The magnetization curve of the spin-(3/2, ½, ½) Heisenberg diamond chain with bonds between its nodes

Each cell n ∈ ℤ has spins aₙ, bₙ and cₙ of lengths 3/2, ½ and ½ (ħ = 1), and

H = H₀ − h Sᶻ_total, with H₀ = Σₙ [aₙ·bₙ + aₙ·cₙ + bₙ·aₙ₊₁ + cₙ·aₙ₊₁ + 0.5 bₙ·cₙ + aₙ·aₙ₊₁].

Bound M, the ground state's Sᶻ per cell, for h ≥ 0.

Bounds on energies, M and h are rounded outwards (lower ones down, upper ones up). Widths come from the printed bounds.

Let e(h) be the ground-state energy per cell. At h = 3.75, the translates of

K = a₁·b₁ + a₁·c₁ + b₁·a₂ + c₁·a₂ + 0.5 b₁·c₁ + a₁·a₂ − 1.875 aᶻ₁ − 1.875 aᶻ₂ − 3.75 bᶻ₁ − 3.75 cᶻ₁

add up to H. The lowest sectors of K begin at −5.837 for total Sᶻ = 0 (14 states), −7.375 for 1 (12), −7.25 for 2 (8) and −6.125 for 3 (4). So e(3.75) ≥ −7.375.

Below, L ≤ e comes in the same way from clusters of up to seven spins, with the best added operator that cancels between translates. These are separate certificates, which are not printed, and L(3.75) = −6.926 improves on the bound from K. A matrix-product state with ⟨H₀⟩ ≤ ε and magnetization m (both rounded safely) gives e ≤ U = ε − hm, rounded up. Reversing all spins shows that M ≥ 0 for h > 0. A ground state at h is a trial state at h′, so (h′ − h)M ≤ U(h) − L(h′), and the best h′ on each side gives the last column. A cluster certificate proves M = 2.5 for h > 8.001.

h | ε | m | U | L | proved M
0 | −3.6022 | 0 | −3.6022 | −3.686 | within ±0.57
0.75 | −3.4851 | 0.5392 | −3.8895 | −4.026 | 0.27 to 0.92
1.5 | −3.1648 | 0.8241 | −4.4009 | −4.576 | 0.49 to 1.10
2.25 | −2.897 | 1 | −5.147 | −5.289 | 0.76 to 1.19
3 | −2.897 | 1 | −5.897 | −6.05 | 0.88 to 1.38
3.75 | −1.9102 | 1.2976 | −6.7762 | −6.926 | 0.99 to 1.59
4.5 | −1.1206 | 1.4891 | −7.8215 | −7.974 | 1.19 to 1.77
5.25 | −0.1876 | 1.6804 | −9.0097 | −9.147 | 1.38 to 1.94
6 | 0.8969 | 1.8732 | −10.3423 | −10.496 | 1.59 to 2.10
6.75 | 2.1558 | 2.0706 | −11.8207 | −11.917 | 1.78 to 2.29
7.5 | 3.5764 | 2.2699 | −13.4478 | −13.542 | 2.04 to 2.41
8.25 | 5.375 | 2.5 | −15.25 | −15.25 | 2.5

The trial states stay at m ≈ 1 (2/5 of saturation) from h = 2.25 to 3, but with U − L up to 0.153 there, M is held only loosely. The trial state at h = 2.25 has, averaged over n, ⟨aᶻₙ⟩ = 0.066, ⟨bᶻₙ⟩ = 0.467, ⟨cᶻₙ⟩ = 0.467, ⟨aₙ·bₙ⟩ = −0.096, ⟨aₙ·cₙ⟩ = −0.096, ⟨bₙ·aₙ₊₁⟩ = −0.096, ⟨cₙ·aₙ₊₁⟩ = −0.096, ⟨bₙ·cₙ⟩ = 0.250 and ⟨aₙ·aₙ₊₁⟩ = −2.636.

At h = 3, the rows 1.5 and 3.75 give (−4.576 + 5.897)/1.5 ≤ M ≤ (−5.897 + 6.926)/0.75. That interval depends on the cluster (a run of sites in the order a₁, b₁, c₁, a₂, …) as follows.

best of up to three clusters of each length, by the sum of both L | L(1.5) | L(3.75) | M(3) | width, as a part of saturation | time
a₁…a₂ | −5.12501 | −7.375 | 0.51 to 1.98 | 59% | 0.08 s
a₁…b₂ | −5.12501 | −7.37501 | 0.51 to 1.98 | 59% | 0.2 s
a₁…c₂ | −5.12501 | −7.37501 | 0.51 to 1.98 | 59% | 0.2 s
a₁…a₃ | −4.576 | −6.926 | 0.88 to 1.38 | 20% | 4 s

The rounded table can't prove an exactly flat plateau, but it limits how wide one can be. A state of magnetization M has ⟨H₀⟩ ≥ L + hM for every row of the first table. To be a ground state it must lie at or below every trial energy, which is possible only between the fields listed here for chosen values of M.

M | ⟨H₀⟩ ≥ | lowest h | highest h
1/2 | −3.651 | 0 | (−3.1648 + 3.651)/(0.8241 − 0.5) ≤ 1.51
1 | −3.039 | (−3.039 + 3.4851)/(1 − 0.5392) ≥ 0.96 | (−1.9102 + 3.039)/(1.2976 − 1) ≤ 3.80
3/2 | −1.224 | (−1.224 + 1.9102)/(1.5 − 1.2976) ≥ 3.39 | (0.8969 + 1.224)/(1.8732 − 1.5) ≤ 5.69